Building Bazley's bound for ¹A′, ³A′ and ³A″ in LiHeH⁴⁺ (triangle with sides R and 3R/2 at 90°, R = 1.25 bohr)

Two electrons move in the continuum around fixed nuclei: H is a distance R from Li and He is 3R/2 from it, at an angle of 90°, where R = 1.25. In atomic units Ĥ = h₁ + h₂ + 1/r₁₂, with h = −∇²/2 − 1/r_H − 3/r_Li − 2/r_He. Energies omit the nuclear repulsion, 3/1.25 + 6/1.875 + 2/2.253 ≈ 6.488. The point group is Cs, with H at (1.21, 0, 0), Li at (0.14, −0.64, 0) and He at (−0.82, 0.96, 0). In each of the sectors ¹A′ (totally symmetric), ³A′ and ³A″ (transforming like z), the levels are E₀ ≤ E₁ ≤ …, with each multiplet counted once. Which configurations carry the lower bound on E₀?

Bounds are rounded outwards (lower ones down, upper ones up). Gaps and percentages come from the printed numbers.

The states of h below −1.39 are counted by the eigenvalues above 1 of its Birman–Schwinger kernel. Expanding that in 1518 Sturmians, with a bound on the rest, shows that eigenvalue number 14 is at most 0.98, so there are only 13: 9×a′ + 4×a″. Gaussian orbitals |i⟩ approximate those, and 5×a′ + 2×a″ more, marked °, allow for correlation. Bounds on their residuals prove h ≥ Σ eᵢ|i⟩⟨i| − 1.39(1 − P), where P projects on all 20. These are the main ones used below, with their radius about the centre of charge, their mean inverse distance from each kind of centre (which shows where they sit) and their e:

orbital | √⟨r²⟩ | ⟨1/r_H⟩ | ⟨1/r_Li⟩ | ⟨1/r_He⟩ | e
1a′ | 0.848 | 0.83 | 2.98 | 0.55 | −6.398
2a′ | 1.36 | 0.49 | 0.66 | 1.95 | −4.088
3a′ | 1.42 | 1.40 | 0.93 | 0.52 | −3.197
1a″ | 1.51 | 0.64 | 0.85 | 0.55 | −2.717
4a′ | 1.7 | 0.65 | 0.87 | 0.77 | −2.474
5a′ | 1.9 | 0.49 | 0.86 | 0.59 | −2.367
2a″ | 2.1 | 0.47 | 0.55 | 0.64 | −1.876
7a′ | 2.6 | 0.45 | 0.50 | 0.58 | −1.776
4a″ | 3.1 | 0.38 | 0.45 | 0.35 | −1.429
10a′° | 1.9 | 0.71 | 0.96 | 1.01 | −1.245
11a′° | 1.8 | 0.65 | 1.98 | 0.64 | −1.068
14a′° | 2.2 | 0.95 | 1.24 | 0.55 | −0.456
6a″° | 2.1 | 0.59 | 1.19 | 0.53 | −0.422

Without repulsion a configuration has its bare energy, the sum of its e. A state with an electron outside P is only known to lie above −6.398 − 1.39 = −7.788, a ceiling on every bound from these orbitals. Bazley's projection restores part of the repulsion: by Cauchy–Schwarz, 1/r₁₂ is at least the operator that is (Q r₁₂ Q)⁻¹ on a set Q of configurations and 0 elsewhere, so that replacement lowers every level. A bound is set either by an eigenvalue of the matrix inside Q or by something left outside. Q starts from the lowest configuration. Each later step adds the lowest one outside if that holds the bound down, and otherwise the one that gains most at that step. The first few give a certificate: with their bare energies D on a diagonal and a rounded matrix M ≥ Q r₁₂ Q, completing squares in D + M⁻¹ − x leaves as many negative ones as there are eigenvalues below x. That is done with the exact M⁻¹ and shown rounded, without terms under 0.0005, and rounding M and x can leave it a little below the table's row for the same configurations. The conclusions use each table's last row, and not these short certificates.

¹A′ has 14·15/2 (a′⊗a′) + 6·7/2 (a″⊗a″) = 126 configurations. From above, 256 correlated Gaussians give −11.0894, which leaves 1.7066 to recover from bare (1a′)².

added to Q | its bare energy | bound set by | E₀ ≥ | recovered
(1a′)² | −6.398 − 6.398 = −12.796 | Q's matrix | −11.442 | 79.3%
1a′ 5a′ | −6.398 − 2.367 = −8.765 | Q's matrix | −11.413 | 81.0%
1a′ 11a′° | −6.398 − 1.068 = −7.466 | Q's matrix | −11.377 | 83.1%
1a′ 2a′ | −6.398 − 4.088 = −10.486 | Q's matrix | −11.360 | 84.1%
1a′ 3a′ | −6.398 − 3.197 = −9.595 | Q's matrix | −11.348 | 84.8%
1a′ 7a′ | −6.398 − 1.776 = −8.174 | Q's matrix | −11.340 | 85.3%
1a′ 14a′° | −6.398 − 0.456 = −6.854 | Q's matrix | −11.332 | 85.8%
all 126 |  | Q's matrix | −11.256 | 90.2%

For the first three, with x = −11.38:

rows of M | rows of M⁻¹, to four decimals | diagonal of D + M⁻¹ − x
0.739  −0.180  −0.132 | 1.4362  0.2029  0.1879 | 0.0202
−0.180  1.747  −0.511 | 0.2029  0.6617  0.2338 | 3.2767
−0.132  −0.511  1.561 | 0.1879  0.2338  0.7330 | 4.6470

The quadratic form is about 4.647(v₃ + 0.040v₁ + 0.050v₂)² + 3.265(v₂ + 0.059v₁)² + 0.0011v₁². Outside Q nothing is below 1a′ 2a′ at −10.486, so E₀ ≥ −11.38, against the table's −11.377.

³A′ has 14·13/2 (a′⊗a′) + 6·5/2 (a″⊗a″) = 106 configurations. From above, 256 correlated Gaussians give −9.8966, which leaves 0.5894 to recover from bare 1a′ 2a′.

added to Q | its bare energy | bound set by | E₀ ≥ | recovered
1a′ 2a′ | −6.398 − 4.088 = −10.486 | Q's matrix | −9.951 | 90.8%
1a′ 4a′ | −6.398 − 2.474 = −8.872 | Q's matrix | −9.943 | 92.1%
2a′ 4a′ | −4.088 − 2.474 = −6.562 | Q's matrix | −9.936 | 93.3%
1a′ 7a′ | −6.398 − 1.776 = −8.174 | Q's matrix | −9.931 | 94.2%
2a′ 10a′° | −4.088 − 1.245 = −5.333 | Q's matrix | −9.928 | 94.7%
1a′ 5a′ | −6.398 − 2.367 = −8.765 | Q's matrix | −9.926 | 95.0%
1a′ 10a′° | −6.398 − 1.245 = −7.643 | Q's matrix | −9.925 | 95.2%
all 106 |  | Q's matrix | −9.918 | 96.4%

For the first three, with x = −9.937:

rows of M | rows of M⁻¹, to four decimals | diagonal of D + M⁻¹ − x
1.867  −0.256  −0.248 | 0.5559  0.0882  0.0619 | 0.0069
−0.256  1.616  −0.003 | 0.0882  0.6328  0.0107 | 1.6978
−0.248  −0.003  2.230 | 0.0619  0.0107  0.4553 | 3.8303

The quadratic form is about 3.830(v₃ + 0.016v₁ + 0.003v₂)² + 1.698(v₂ + 0.052v₁)² + 0.0014v₁². Outside Q nothing is below 1a′ 3a′ at −9.595, so E₀ ≥ −9.937, against the table's −9.936.

³A″ has 14·6 (a′⊗a″) = 84 configurations. From above, 256 correlated Gaussians give −8.3992, which leaves 0.7158 to recover from bare 1a′ 1a″.

added to Q | its bare energy | bound set by | E₀ ≥ | recovered
1a′ 1a″ | −6.398 − 2.717 = −9.115 | Q's matrix | −8.477 | 89.1%
1a′ 4a″ | −6.398 − 1.429 = −7.827 | Q's matrix | −8.464 | 90.9%
1a′ 6a″° | −6.398 − 0.422 = −6.820 | Q's matrix | −8.453 | 92.5%
1a″ 5a′ | −2.717 − 2.367 = −5.084 | Q's matrix | −8.449 | 93.0%
1a′ 2a″ | −6.398 − 1.876 = −8.274 | Q's matrix | −8.446 | 93.5%
1a″ 11a′° | −2.717 − 1.068 = −3.785 | Q's matrix | −8.444 | 93.7%
5a′ 6a″° | −2.367 − 0.422 = −2.789 | Q's matrix | −8.443 | 93.9%
all 84 |  | Q's matrix | −8.424 | 96.5%

For the first three, with x = −8.454:

rows of M | rows of M⁻¹, to four decimals | diagonal of D + M⁻¹ − x
1.567  −0.364  −0.191 | 0.6791  0.1144  0.1178 | 0.0181
−0.364  2.908  −0.725 | 0.1144  0.4014  0.1733 | 1.0284
−0.191  −0.725  1.805 | 0.1178  0.1733  0.6361 | 2.2701

The quadratic form is about 2.270(v₃ + 0.052v₁ + 0.076v₂)² + 1.015(v₂ + 0.104v₁)² + 0.0010v₁². Outside Q nothing is below 1a′ 2a″ at −8.274, so E₀ ≥ −8.454, against the table's −8.453.

Taking out of the full Q every configuration with an orbital of one symmetry lowers the bounds by:

orbitals | ¹A′ | ³A′ | ³A″
a′ | 1.540 (to bare (1a′)²) | 0.568 (to bare 1a′ 2a′) | 0.691 (to bare 1a′ 1a″)
a″ | 0.017 | 0.001 | 0.691 (to bare 1a′ 1a″)

The full bounds took 14 s. In the vector that attains each (uncertified), the slack comes from the projected repulsion and from replacing h by e. Those two parts reach from the unrounded bound up to that vector's own true energy, and so need not add up to the gap to the Gaussians' upper bound. That gap is also given relative to the ionization energy (the ion's ground energy, from a separate trial function, less this level's upper bound: −6.389 + 11.089 = 4.700 for ¹A′, −6.389 + 9.896 = 3.507 for ³A′, −6.389 + 8.399 = 2.010 for ³A″).

sector | leading weights | true − projected repulsion | ⟨h₁ + h₂⟩ − bare | gap
¹A′ | (1a′)² 0.975, 1a′ 2a′ 0.011, 1a′ 5a′ 0.0048 | 1.6246 − 1.4564 = 0.1682 | 0.0238 | 0.1666 (3.5%)
³A′ | 1a′ 2a′ 0.994, 1a′ 4a′ 0.0032 | 0.5676 − 0.5575 = 0.0101 | 0.0122 | 0.0214 (0.61%)
³A″ | 1a′ 1a″ 0.964, 1a′ 2a″ 0.017, 1a′ 4a″ 0.012 | 0.6641 − 0.6481 = 0.0160 | 0.0135 | 0.0248 (1.2%)